Cutting a C₂₄H₁₈ hydrocarbon with four hexagons into fragments: lower bounds in the Hubbard model

The molecule is C₂₄H₁₈, with the SMILES C=Cc1ccc2c(ccc3cccc(C=Cc4ccccc4)c32)c1. Its 24 carbons, numbered in that order, have one π orbital each, and the 27 bonds are 1–2–…–22, 3–24, 6–23, 7–24, 10–23, 14–23 and 17–22. The Hamiltonian is H = −t Σ hᵢⱼ + U Σ nᵢ↑nᵢ↓, where hᵢⱼ = Σσ (c†ᵢσ cⱼσ + h.c.) hops along a bond. Here t = 1 and U = 6, so energies are in units of t.

We bound E₀, the lowest energy of this finite lattice model with 24 π electrons, using interacting pieces of at most six atoms.

Bounds are rounded outwards (lower ones down, upper ones up, after a tiny safety margin that can shift even round values). Gaps and percentages come from the printed numbers.

From above, the best determinant found, which breaks spin symmetry with |n↑ − n↓| up to 0.94, gives −8.676 and a matrix-product state of bond dimension 300 gives E₀ ≤ −11.129, with a hopping energy of −20.7. For a lower bound, put xᵢ = nᵢ − 1 and qᵢ = xᵢ²/2. Since Σxᵢ = 0, the on-site terms equal 6Σqᵢ. If H is cut into pieces, E₀ is at least the sum of their lowest eigenvalues, each taken over all electron numbers N and spins S (Anderson's bound).

Start with the bonds. Each term is shared equally among those of the 27 pieces that contain it. Like pieces share a row.

piece | how many | N, S | energy ≥
−h₁₂ + 6q₁ + 3q₂ | 1 | 2, 0 | −0.7604
−h₂₃ + 3q₂ + 2q₃ | 13 | 2, 0 | −1.1085
−h₄₅ + 3(q₄ + q₅) | 9 | 2, 0 | −1.0001
−h₆₇ + 2(q₆ + q₇) | 4 | 2, 0 | −1.2361

So E₀ ≥ −0.7604 − 13×1.1085 − 9×1.0001 − 4×1.2361 = −29.1162. The pieces' ground states disagree: ⟨q₂⟩ is 0.063 in {1, 2} but 0.117 in {2, 3} (the symmetry-averaged trial state has 0.058). Moving a little of a term to the piece where it contributes the higher energy raises the sum.

The next table tunes the shares, then adds a free-electron piece that spans the whole graph (its minimum is −Σ|one-electron levels|), and then lets overlapping pieces trade terms Sᵢ·Sⱼ, xᵢxⱼ and longer hops that cancel in the sum. A piece that lies inside a larger one is dropped. A linking piece is a bond that those rings miss, with its neighbours if that makes at most six.

pieces | how many | atoms in each | equal | tuned | free piece | trades | gap/hopping energy | seconds
bonds | 27 | 2 | −29.12 | −28.91 | −24.30 | −24.30 | 64% | 3.2
stars (an atom and its neighbours) | 23 | 3–4 | −16.89 | −13.98 | −13.98 | −13.80 | 13% | 3.0
connected triples | 37 | 3 | −18.61 | −16.07 | −16.07 | −16.02 | 24% | 4.6
hexagons with linking pieces | 8 | 4–6 | −14.78 | −13.44 | −13.44 | −13.30 | 10% | 11
connected sets of four | 58 | 4 | −18.02 | −13.46 | −13.46 | −13.02 | 9.1% | 53
bonds with all their neighbours | 26 | 4–6 | −16.26 | −12.92 | −12.92 | −12.57 | 7.0% | 39

For the bonds with all their neighbours, the three steps remove 65%, 0% and 7% of the equal shares' gap. The connected sets of four end above the hexagons with linking pieces, although the latter have up to six atoms.

Here is a whole certificate on the hexagons with linking pieces, with the shares from the column “tuned” rounded. One piece is left with no terms. A piece's slack is its mean in the trial state less its bound.

piece | copies | N, S | energy ≥ | slack
−(h₁₂ + h₂₃) − 0.5h₃₄ − 0.4h₃,₂₄ + 6(q₁ + q₂) + 5q₃ + 0.8q₄ − 0.1q₂₄ | 1 | 4, 0 or 6, 0 | −1.348 | 0.108
−0.5h₃₄ − 0.6h₃,₂₄ − (h₄₅ + h₅₆ + h₇,₂₄) − 0.4h₆₇ + q₃ + 5.2q₄ + 6q₅ + 2.3q₆ + 3q₇ + 6.1q₂₄ | 1 | 6, 0 | −2.381 | 0.459
−0.6h₆₇ − (h₆,₂₃ + h₇₈ + h₈₉ + h₉,₁₀) − 0.8h₁₀,₂₃ + 3.7q₆ + 3q₇ + 6(q₈ + q₉) + 3.4q₁₀ + 4.2q₂₃ | 1 | 6, 0 | −2.946 | 0.928
−(h₁₀,₁₁ + h₁₁,₁₂ + h₁₂,₁₃) − 0.2h₁₀,₂₃ − 0.4h₁₃,₁₄ + 2.6q₁₀ + 6(q₁₁ + q₁₂) + 5.8q₁₃ − 0.1q₁₄ | 1 | 6, 0 | −1.778 | 0.252
−0.6h₁₃,₁₄ − (h₁₄,₁₅ + h₁₄,₂₃) − 0.4h₁₅,₁₆ + 0.2q₁₃ + 6.1q₁₄ + 5.4q₁₅ + 1.8q₂₃ | 1 | 5, 1/2 | −1.546 | 0.353
−0.6(h₁₅,₁₆ + h₁₇,₁₈ + h₁₇,₂₂) − h₁₆,₁₇ + 0.6(q₁₅ + q₁₈ + q₂₂) + 6q₁₆ + 6.5q₁₇ | 1 | 5, 1/2 | −1.290 | 0.191
−0.4(h₁₇,₁₈ + h₁₇,₂₂) − (h₁₈,₁₉ + h₁₉,₂₀ + h₂₀,₂₁ + h₂₁,₂₂) − 0.5q₁₇ + 5.4(q₁₈ + q₂₂) + 6(q₁₉ + q₂₀ + q₂₁) | 1 | 6, 0 | −2.185 | 0.053

So E₀ ≥ −1.348 − 2.381 − 2.946 − 1.778 − 1.546 − 1.290 − 2.185 = −13.474. The slacks add up to 2.344, which is this certificate's gap up to rounding, and 40% of that lies in the piece on {6, 7, 8, 9, 10, 23}. The best entry in the table of all the cuts gives −12.57 ≤ E₀ ≤ −11.129.